Rydberg blockade on a 21-site patch of the triangular lattice, at detuning Δ = 0

21 atoms sit on a triangular grid of spacing 1 (dots are empty):
   .   1   2   3   .
 4   5   6   7   8
   9  10  11  12  13
14  15  16  17  18
   .  19  20  21   .
A radius of 1.3 blockades 46 pairs. No such pair may be doubly excited. In units of half the Rabi frequency, H = −Σ σˣᵢ − Δk on the allowed configurations, where k counts excited atoms and Δ = 0. Bound the lowest energy E₀.

Bounds, including those on Hψ/ψ, ⟨k⟩ and the cliques' levels, are rounded outwards (lower ones down, upper ones up). Widths come from the printed bounds.

Keeping the blockade only inside the cliques {1,2,6}, {3,7,8}, {4,5,9}, {10,11,16}, {12,13,18}, {14}, {15,19}, {17,20,21} enlarges the space, which can only lower the energy. Each clique is then a superatom whose drive grows as √size, with lowest level −√3 > −1.733, −√2 > −1.415 and −√1 = −1, so E₀ ≥ −6×1.733 − 1.415 − 1 = −12.813.

Off-diagonal elements are ≤ 0, so E₀ ≥ min Hψ/ψ for any ψ > 0 (Barta). The N(k) configurations with k excitations leave at most F(k) atoms free to be excited. Take ψ = 0.61ᵏ. Then Hψ/ψ (last column) is lowest for an excited set that leaves the most free:
k | N | such a set | its free atoms | F | −k/0.61 − 0.61F ≥
0 | 1 | {} | {1…21} | 21 | −12.81
1 | 21 | {4} | {1,2,3,6,7,8,10…21} | 18 | −12.62
2 | 164 | {4,14} | {1,2,3,6,7,8,10,11,12,13,16…21} | 16 | −13.04
3 | 606 | {1,4,14} | {3,7,8,10,11,12,13,16…21} | 13 | −12.85
4 | 1121 | {1,3,4,14} | {10,11,12,13,16…21} | 10 | −12.66
5 | 1029 | {1,4,10,14,19} | {3,7,8,12,13,17,18,21} | 8 | −13.08
6 | 453 | {1,3,4,10,14,19} | {12,13,17,18,21} | 5 | −12.89
7 | 90 | {1,3,4,10,13,14,19} | {17,21} | 2 | −12.7
8 | 6 | {1,3,4,10,12,14,19,21} | {} | 0 | −13.12
So this ψ gives E₀ ≥ −13.12. From above, ψ = 0.55ᵏ weights the rows by N×0.3025ᵏ ≈ 1, 6.35, 15.0, 16.8, 9.39, 2.61, 0.347, 0.0209, 0.000421. The unrounded weights give ⟨k⟩ ≥ 2.7089, so E₀ ≤ −(2/0.55)⟨k⟩ ≤ −9.85.

Now let ψ be any function of k. Barta gives E₀ ≥ −12.86 if every ratio r(k) = ψ(k+1)/ψ(k) has F(k)r(k) ≤ 12.86 − k/r(k−1). Rounding each down:
  r(0) = 12.86/21 → 0.6123
  r(1) = (12.86 − 1/0.6123)/18 → 0.6237
  r(2) = (12.86 − 2/0.6237)/16 → 0.6033
  r(3) = (12.86 − 3/0.6033)/13 → 0.6067
  r(4) = (12.86 − 4/0.6067)/10 → 0.6266
  r(5) = (12.86 − 5/0.6266)/8 → 0.61
  r(6) = (12.86 − 6/0.61)/5 → 0.6047
  r(7) = (12.86 − 7/0.6047)/2 → 0.642
and finally 12.86 − 8/0.642 ≈ 0.40 ≥ 0. This is a tridiagonal eigenproblem with squared off-diagonals (k+1)F(k) = 21, 36, 48, 52, 50, 48, 35, 16. Rayleigh's upper bound replaces F(k) by its mean (k+1)N(k+1)/N(k), giving 21, 2²×164/21 ≈ 31.2, 3²×606/164 ≈ 33.3, 4²×1121/606 ≈ 29.6, 5²×1029/1121 ≈ 22.9, 6²×453/1029 ≈ 15.8, 7²×90/453 ≈ 9.74, 8²×6/90 ≈ 4.27.

Or each excited atom brings its own factor:
atoms | neighbours | factor | true occupation ≈
4, 14 | 4: {5,9} | 0.74 | 0.38
1, 19 | 1: {2,5,6} | 0.69 | 0.27
3, 21 | 3: {2,7,8} | 0.6 | 0.22
13 | 13: {8,12,18} | 0.61 | 0.22
2, 20 | 2: {1,3,6,7} | 0.57 | 0.09
8, 18 | 8: {3,7,12,13} | 0.57 | 0.10
5, 15 | 5: {1,4,6,9,10} | 0.57 | 0.05
9 | 9: {4,5,10,14,15} | 0.37 | 0.03
6, 16 | 6: {1,2,5,7,10,11} | 0.45 | 0.05
7, 17 | 7: {2,3,6,8,11,12} | 0.57 | 0.07
10 | 10: {5,6,9,11,15,16} | 0.66 | 0.17
11 | 11: {6,7,10,12,16,17} | 0.6 | 0.12
12 | 12: {7,8,11,13,17,18} | 0.56 | 0.06
Of the 3491 configurations, none is worse than the first of these three:
  none excited, all free: −2×0.69 − 8×0.57 − 3×0.6 − 2×0.74 − 2×0.45 − 0.37 − 0.66 − 0.56 − 0.61 ≥ −12.320
  {3,6,9,12,16,21} excited, none free: −2/0.6 − 2/0.45 − 1/0.37 − 1/0.56 ≥ −12.267
  {3,4,6,12,14,16,21} excited, none free: −2/0.6 − 2/0.74 − 2/0.45 − 1/0.56 ≥ −12.267
So E₀ ≥ −12.320, against −13.12 with one factor.

Barta's and Rayleigh's bounds, each optimized separately, with parameters counted after symmetry and widths relative to the 10.2361 that driving provably gains:
  ψ(k), from the two tridiagonal eigenvalues (8 parameters): [−12.8584, −9.8816], 29%
  a factor per excited atom (13 parameters, 0.1 s): [−12.2788, −10.1936], 20%
  × a function of k (20 parameters, 0.1 s): [−11.3601, −10.2024], 11%
  × a factor per free atom (32 parameters, 0.4 s): [−10.4855, −10.2331], 2.5%
  × pair factors at distance 2 in the blockade graph (64 parameters, 2 s): [−10.3653, −10.2344], 1.3%
  eigenvector (all 3491 configurations): [−10.2362, −10.2361]

Eigenvectors also give E₀ ≥ −9.5138 at Δ = −0.25 and −11.0544 at 0.25. By concavity in Δ, the ground state's ⟨k⟩ lies between 4(10.2361 − 9.5138) = 2.8892 and 4(11.0544 − 10.2361) = 3.2732.